Boundary terms in a cluster bound for the extended Hubbard model of linear [N]phenylene

An infinite chain of C6H2 units is modelled by one π orbital on each of the sites A, B, C, D, E, F (carbon). Each cell's bonds, with the far end's cell offset in brackets, are of three types:
  α: A–B, A–F, C–D, D–E, with t = 2.4
  β: B–C, E–F, with t = 2.4
  γ: B–F(1), C–E(1), with t = 2.2
Coordination numbers are 2 for A and D, and 3 for B, C, E and F.

  H = Σ_bonds [−t T_ij + V q_i q_j] + Σ_sites (U/2) q_i²,

with T_ij = Σ_σ (c†_iσ c_jσ + h.c.) and q_i = n_i − 1. Here V = 5 and U = 11. Energies are in eV. There is n = 1 electron per site, and e is the ground-state energy per site.

Take the cluster A0 B0 C0 F0 F1, with sites numbered 1 to 5 in that order. Sites are named by position, so B1 is site B of cell 1. Which equalities between the means of equivalent operators raise its lower bound on e most, starting from equal weights?

Bounds are rounded outwards (lower ones down, upper ones up). Gaps and percentages come from the printed numbers.

Averaging a ground state over the lattice's symmetries keeps its energy and gives equivalent terms equal means. The equivalent sites are A ~ D and B ~ C ~ E ~ F. So if a cluster operator h has the same total coefficient, for each type of term, as one cell of H, then 6e = ⟨h⟩, which is at least the lowest level λ of h over all sectors of particle number and Sᶻ. Particle–hole symmetry makes a chemical potential unnecessary. A cluster's means refer to the lowest state of h, or to a mixture if there are several. The cluster has the bonds α 12 14, β 23, γ 25. Equal weights give
  h = −4.8(T_12 + T_14 + T_23) − 4.4 T_25 + 11 q_1² + 5.5(q_2² + q_3² + q_4² + q_5²) + 10(q_1 q_2 + q_1 q_4 + q_2 q_3 + q_2 q_5),
and e ≥ −3.4467. The largest sector has 100 states. Some of the means that should agree are (uncertified)
  q_2² 0.540, q_3² 0.337, q_4² 0.417, q_5² 0.272;
  T_12 0.570, T_14 1.814;
  q_1 q_2 −0.184, q_1 q_4 −0.386.

Upper bounds come from trial states. Uncorrelated sites, filled at random so as to minimize just the on-site terms, have energy 0. A Hartree–Fock state in a doubled cell (densities that differ by up to 1.60 on equivalent sites) gives e ≤ −2.3886. Matrix-product states of bond dimension 16, 40 and 100 give e ≤ −2.4201, −2.4347 and −2.4361. A gap is the distance from a lower bound to −2.4361, relative to the energy 2.4361 gained over the uncorrelated sites.

If operators O₁ and O₂ are equivalent in the lattice, a multiple of O₁ − O₂ may be added to h, and the best one forces ⟨O₁⟩ = ⟨O₂⟩. We write S_i for the spin at i, P_ij = c†_i↑ c†_i↓ c_j↓ c_j↑ + h.c., X_ij = Σ_σ (c†_iσ c_jσ + h.c.)(n_i,−σ − ½) and Y_ij = Σ_σ (c†_iσ c_jσ + h.c.)(n_i,−σ − n_j,−σ)². For the five types of operator whose means disagree most, among simple ones on up to three orbitals, imposing just the most violated relation gives
  Y_14 − Y_12, with mean 1.383: e ≥ −3.0305;
  T_14 − T_12, with mean 1.244: e ≥ −3.0578;
  q_2² T_14 − q_4² T_12, with mean 0.702: e ≥ −3.1625;
  S_1·S_2 − S_1·S_4, with mean 0.362: e ≥ −3.1407;
  P_14 − P_12, with mean 0.284: e ≥ −3.2484.
Each step below makes such trials and keeps the best, reoptimizing all coefficients. An arrow is a translation, and ~ another symmetry.
step | O₁ | O₂ | their sites | ⟨O₁⟩, ⟨O₂⟩ before | both after | lower bound | its rise as a share of the starting gap
1 | Y_14 | Y_12 | A0 F0 ~ A0 B0 | 1.751, 0.368 | 1.059 | −3.0305 | 41%
2 | q_2² | q_5² | B0 ~ F1 | 0.514, 0.197 | 0.555 | −2.9070 | 12%
3 | q_2² | q_3² | B0 ~ C0 | 0.555, 0.377 | 0.592 | −2.8840 | 2.3%
4 | q_4² S_1·S_2 | q_2² S_1·S_4 | F0 A0 B0 ~ B0 A0 F0 | −0.064, −0.106 | −0.081 | −2.8707 | 1.3%
5 | q_1 q_2 | q_1 q_4 | A0 B0 ~ A0 F0 | −0.439, −0.459 | −0.433 | −2.8658 | 0.5%
6 | q_5² | q_4² | F1 → F0 | 0.589, 0.574 | 0.590 | −2.8608 | 0.5%
7 | X_24 | X_42 | B0 F0 ~ F0 B0 | −0.027, −0.046 | −0.033 | −2.8566 | 0.4%
8 | q_2² T_14 | q_4² T_12 | B0 A0 F0 ~ F0 A0 B0 | 0.713, 0.700 | 0.704 | −2.8548 | 0.2%
9 | P_12 | P_14 | A0 B0 ~ A0 F0 | 0.153, 0.148 | 0.151 | −2.8546 | 0.02%
10 | X_53 | X_35 | F1 C0 ~ C0 F1 | 0.012, 0.008 | 0.010 | −2.8546 | 0%

Steps 1, 4, 7, 8, 9 and 10 bring in operators that h did not contain. Rounded to three decimals, the final certificate adds to h
  1.29(Y_14 − Y_12) + 6.555(q_2² − q_5²) + 1.242(q_2² − q_3²) − 2.679(q_4² S_1·S_2 − q_2² S_1·S_4) + 10.942(q_1 q_2 − q_1 q_4) + 5.153(q_5² − q_4²) + 3.82(X_24 − X_42) + 1.66(q_2² T_14 − q_4² T_12) + 0.545(P_12 − P_14) + 0.093(X_53 − X_35).
With 0, 1, 2, … electrons the lowest levels are about 73.00, 16.14, −17.127, −17.127, −17.127, −17.127, −17.127, −17.127, −17.127, 16.14, 73.00. The proved minimum gives e ≥ −17.1273/6 ≥ −2.8546.

Optimizing the weights of H's terms imposes 5 relations and gives −2.8629. Whole families add to that:
family | more relations | lower bound | share of that gap closed
+ X_ij | 2 | −2.8564 | 1.5%
+ S_i·S_j | 1 | −2.8580 | 1.1%
+ P_ij | 1 | −2.8597 | 0.7%
+ q_i² q_j² | 1 | −2.8608 | 0.5%
+ Y_ij | 1 | −2.8608 | 0.5%
+ q_k² T_ij | 1 | −2.8609 | 0.5%
+ q_k² S_i·S_j | 1 | −2.8624 | 0.1%
+ the families on up to two orbitals together | 6 | −2.8560 | 1.6%
+ the families on up to three orbitals together | 8 | −2.8532 | 2.3%
The single families' largest mismatches at the optimized weights are X_24 −0.026 against X_42 −0.052; S_1·S_2 −0.168 against S_1·S_4 −0.192; P_12 0.161 against P_14 0.130; q_1² q_4² 0.455 against q_1² q_2² 0.449; Y_14 1.040 against Y_12 1.030; q_4² T_12 0.714 against q_2² T_14 0.696; q_4² S_1·S_2 −0.086 against q_2² S_1·S_4 −0.089.
The last row took 0.3 s from a warm start, and the ten chosen relations reach 99.8% of its gain over their starting point.

The gap 0.4171 of the best bound splits among the terms of H by the difference of their uncertified means:
term | coefficient per site | mean in the bound | in the best trial state | part of the gap
q_i² on A and D | 11/6 | 0.55897 | 0.73918 | 0.330
q_i² on B, C, E and F | 11/3 | 0.58792 | 0.77379 | 0.682
T_ij on α bonds | −1.6 | 1.21884 | 0.93547 | 0.453
q_i q_j on α bonds | 10/3 | −0.43894 | −0.65242 | −0.712
T_ij on β bonds | −0.8 | 0.87216 | 0.62507 | 0.198
q_i q_j on β bonds | 5/3 | −0.40690 | −0.63277 | −0.376
T_ij on γ bonds | −11/15 | 0.79620 | 0.50973 | 0.210
q_i q_j on γ bonds | 5/3 | −0.39635 | −0.61719 | −0.368

Result: −2.8532 ≤ e ≤ −2.4361 eV, a gap of 17%. The lower bound comes from adding the families on up to three orbitals together, by a separate certificate that is not shown. The best mean-field energy found, −2.3886, is too high by 0.0475 to 0.4646.